A sum of squares for two coupled anharmonic coordinates

(a) A particle in two dimensions has H = −∇² + V with V = x⁴/4 + y⁴/2 + xy/2 + y² (ħ²/2m = 1). E₀ is its lowest energy. Enclose E₀ between a sum of squares and a Gaussian.
(b) As in (a), with V = x⁴/4 + y⁴/2 + xy + y².
(c) As in (a), with V = x⁴/4 + y⁴/2 + 2xy + y².

Bounds are rounded outwards (lower ones down, upper ones up). Gaps and percentages come from the rounded numbers as printed.

(a) For any real vector field W, H = ΣAᵢ†Aᵢ + U with Aᵢ = ∂ᵢ + Wᵢ and U = V + div W − |W|². So E₀ ≥ min U.

W = (2x/3, 2y/3) has div W = 4/3 and |W|² = 4x²/9 + 4y²/9, so
  U = x⁴/4 + y⁴/2 − 4x²/9 + xy/2 + 5y²/9 + 4/3
    = (1/4)(x² − 11/9)² + (1/2)(y² + 1/18)² + (1/6)(x + 3y/2)² + y²/8 + 23/24
and E₀ ≥ 23/24 > 0.95.

W = (x/2, y) has div W = 3/2 and |W|² = x²/4 + y², so
  U = x⁴/4 + y⁴/2 − x²/4 + xy/2 + 3/2
    = (1/4)(x² − y² − 1/2)² + (1/4)(y² − 1/2)² + (1/2)(xy + 1/2)² + 5/4
and E₀ ≥ 5/4 = 1.25.

W = (3x/5 + 3y/20, 3x/20 + 6y/5) has div W = 9/5 and |W|² = 153x²/400 + 27xy/50 + 117y²/80, so
  U = x⁴/4 + y⁴/2 − 153x²/400 − xy/25 − 37y²/80 + 9/5
    = (1/4)(x² − y²/10 − 153/200)² + (199/400)(y² − 2083/3980)² + (1/20)(xy − 2/5)² + y²/50 + 2403/1592
and E₀ ≥ 2403/1592 > 1.50.

Upper bound. Let ψ² be Gaussian with covariance C = [[α, κ], [κ, β]] and mean 0, so that its kinetic energy is tr C⁻¹/4. Here ⟨V⟩ = 3α²/4 + 3β²/2 + κ/2 + β. With α = 1/2, β = 1/3 and κ = 0, E₀ ≤ (1/2 + 3/4) + (3/16 + 1/6 + 1/3) = 31/16 < 1.94.

So 1.50 ≤ E₀ ≤ 1.94, a gap of 23% of the zero-point energy (1.90). Numerically (uncertified) E₀ ≈ 1.899. On the same scale the lower bounds 0.95, 1.25 and 1.50 miss it by 50%, 34% and 21%, and the upper by 2.2%.

(b) W = (x/2, y/2) has div W = 1 and |W|² = x²/4 + y²/4, so
  U = x⁴/4 + y⁴/2 − x²/4 + xy + 3y²/4 + 1
    = (1/4)(x² − 1)² + (1/2)(y² − 1/4)² + (1/4)(x + 2y)² + 23/32
and E₀ ≥ 23/32 > 0.718.

W = (x/2, y) has div W = 3/2 and |W|² = x²/4 + y², so
  U = x⁴/4 + y⁴/2 − x²/4 + xy + 3/2
    = (1/4)(x² − 3/2)² + (1/2)(y² − 1/2)² + (1/2)(x + y)² + 13/16
and E₀ ≥ 13/16 > 0.812.

W = (3x/5 + 3y/10, 3x/10 + 11y/10) has div W = 17/10 and |W|² = 9x²/20 + 51xy/50 + 13y²/10, so
  U = x⁴/4 + y⁴/2 − 9x²/20 − xy/50 − 3y²/10 + 17/10
    = (1/4)(x² − y²/25 − 9/10)² + (1249/2500)(y² − 795/2498)² + (1/50)(xy − 1/2)² + 180093/124900
and E₀ ≥ 180093/124900 > 1.441.

Upper bound. Here ⟨V⟩ = 3α²/4 + 3β²/2 + κ + β. With α = 2/3, β = 1/3 and κ = −1/12, E₀ ≤ (12/31 + 24/31) + (1/3 + 1/6 − 1/12 + 1/3) = 237/124 < 1.912.

So 1.441 ≤ E₀ ≤ 1.912, a gap of 25% of the zero-point energy (1.92). Numerically (uncertified) E₀ ≈ 1.8635. On the same scale the lower bounds 0.718, 0.812 and 1.441 miss it by 60%, 55% and 22%, and the upper by 2.5%.

(c) W = (x/2, y/2) has div W = 1 and |W|² = x²/4 + y²/4, so
  U = x⁴/4 + y⁴/2 − x²/4 + 2xy + 3y²/4 + 1
    = (1/4)(x² − 4y²/5 − 13/10)² + (17/50)(y² − 77/68)² + (2/5)(xy + 1)² + (2/5)(x + 3y/2)² + y²/10 − 703/2720
and E₀ ≥ −703/2720 > −0.26.

W = (7x/10 + y/2, x/2 + 13y/10) has div W = 2 and |W|² = 37x²/50 + 2xy + 97y²/50, so
  U = x⁴/4 + y⁴/2 − 37x²/50 − 47y²/50 + 2
    = (1/4)(x² − 37/25)² + (1/2)(y² − 47/50)² + 5053/5000
and E₀ ≥ 5053/5000 > 1.01.

Upper bound. Here ⟨V⟩ = 3α²/4 + 3β²/2 + 2κ + β. With α = 2/3, β = 1/3 and κ = −1/6, E₀ ≤ (3/7 + 6/7) + (1/3 + 1/6 − 1/3 + 1/3) = 25/14 < 1.79.

So 1.01 ≤ E₀ ≤ 1.79, a gap of 34% of the zero-point energy (2.27). Numerically (uncertified) E₀ ≈ 1.703. On the same scale the lower bounds −0.26 and 1.01 miss it by 86% and 31%, and the upper by 3.8%.